Temple's bound with a proved gap for an eight-site piece of the triangular lattice in the Hubbard model

The sites, with one orbital each, lie on a triangular grid:

 1
   2   3   4
 5   6   7
   8

The 12 nearest-neighbour bonds are 1–2–3–4, 5–6–7, 2–5, 2–6, 3–6, 3–7, 4–7, 5–8 and 6–8. The Hamiltonian is H = −t Σ hᵢⱼ + U Σ nᵢ↑nᵢ↓, where hᵢⱼ = Σσ (c†ᵢσ cⱼσ + h.c.) hops along a bond. Here t = −1 and U = 1, so energies are in units of |t|.

With six electrons and total spin 0, this finite lattice model has 1,176 multiplets, with energies E₀ ≤ E₁ ≤ …. We bound E₀ from both sides, using only products of the Hamiltonian with vectors.

Bounds are rounded outwards: lower ones (including Temple's ρ) down, and upper ones (the mean energies) up. Differences and percentages come from the printed numbers.

Temple's inequality says that a state with mean energy m and variance σ² gives E₀ ≥ m − σ²/(ρ − m), provided that m < ρ ≤ E₁. It follows from ⟨(H − E₀)(H − ρ)⟩ ≥ 0. A Ritz value for E₁ is an upper bound, so it can't serve as ρ. But the repulsion is positive, so no level Eⱼ falls as U grows, and at U = 0 all are known. The one-electron levels are −2, −1.8356, −1, −0.6180, −0.3990, 0.7935, 1.6180 and 3.4412. Listing their occupations from the lowest up, the free singlets begin:

level | occupations | energy
E₀ | 222 | −9.6712
E₁ | 2211 | −9.2892
E₂ | 22101 | −9.0702
E₃ | 2202 | −8.9072
E₄ | 22011 | −8.6882
E₅ | 22002 | −8.4692
E₆ | 2121 | −8.4536
E₇ | 1221 | −8.2892
E₈ | 21201 | −8.2346
E₉ | 2112 | −8.0716

The free E₁ gives ρ = −9.290, but at U = 1 the best trial state has m = −8.5312585, which is above it. So start from E₉ ≥ −8.072 and raise U in steps, with the start and the steps planned from the numerical low spectrum up to the final U. Eⱼ ≥ x means that at most j levels lie below x, so finding i of them in a window under x leaves at most j − i below the window, there and at all larger U. Residuals verify each value to 10⁻⁴ (0.05 s in all, without the planning).

U | known | eigenvalues found below that | conclusion
0.1 | E₉ ≥ −8.072 | −8.1132, −8.1594 | E₇ ≥ −8.160
0.2 | E₇ ≥ −8.160 | −8.1920, −8.2288 | E₅ ≥ −8.229
0.35 | E₅ ≥ −8.229 | −8.2504 | E₄ ≥ −8.251
0.55 | E₄ ≥ −8.251 | −8.2765 | E₃ ≥ −8.277
0.7 | E₃ ≥ −8.277 | −8.3241 | E₂ ≥ −8.325
0.8 | E₂ ≥ −8.325 | −8.35795 | E₁ ≥ −8.359

So ρ = −8.359 is valid at U = 1, whereas such a chain from E₅ or E₇ is estimated to end near −8.63 or −8.47. The trial states are Lanczos vectors grown from the free ground singlet, which has Σ⟨nᵢ↑nᵢ↓⟩ = 0.0109 + 0.1725 + 0.3145 + 0.0310 + 2×0.1996 + 0.2237 + 0.1419 = 1.2937, and so m ≈ −9.6712 + 1×1.2937. The tridiagonal matrix begins with −8.38, −2.93, −1.65, −0.56, 1.96 on its diagonal and 0.73, 3.05, 3.47, 4.44 beside it. Lehmann's bound is Temple's for the vector of the same Krylov space that makes it highest. Widths are shares of the 0.154 that m gains in all.

Lanczos steps | m ≥ E₀ | σ² | ρ − m | Temple | width | Lehmann | width
0 | −8.37747 | 0.538 | 0.01847 | −37.6 | 18976% | −37.6 | 18976%
1 | −8.4745 | 0.160 | 0.1155 | −9.86 | 900% | −9.59 | 724%
2 | −8.5049 | 0.0693 | 0.1459 | −8.98 | 309% | −8.82 | 205%
3 | −8.517 | 0.0418 | 0.158 | −8.79 | 177% | −8.66 | 93%
4 | −8.523 | 0.0225 | 0.164 | −8.67 | 95% | −8.590 | 44%
6 | −8.528 | 0.00763 | 0.169 | −8.574 | 30% | −8.548 | 13%
8 | −8.5302 | 0.00241 | 0.1712 | −8.545 | 9.6% | −8.5361 | 3.8%
10 | −8.53094 | 0.000924 | 0.17194 | −8.5364 | 3.5% | −8.5330 | 1.3%
12 | −8.53115 | 0.000255 | 0.17215 | −8.5327 | 1.0% | −8.53178 | 0.41%
15 | −8.531228 | 0.000087 | 0.172228 | −8.53174 | 0.33% | −8.53137 | 0.092%
20 | −8.5312585 | 0.0000060 | 0.1722585 | −8.531294 | 0.023% | −8.531271 | 0.0081%

Taking E₀ ≈ −8.5312585, after three steps the upper bound is off by 0.014 and Temple's by 0.26. The inequality allows the admixed states to sit at ρ, 0.172 above E₀, while their typical excitation energy σ²/(m − E₀) is 0.0418/0.014 ≈ 3.0. The numerical E₁ ≈ −8.154 in place of ρ would narrow Temple's last bracket by a factor of 2.19. Temple's last bound is −8.531294, and Lehmann's best gives −8.531271 ≤ E₀ ≤ −8.5312585. This singlet is nondegenerate, with the next at least 0.1722585 higher.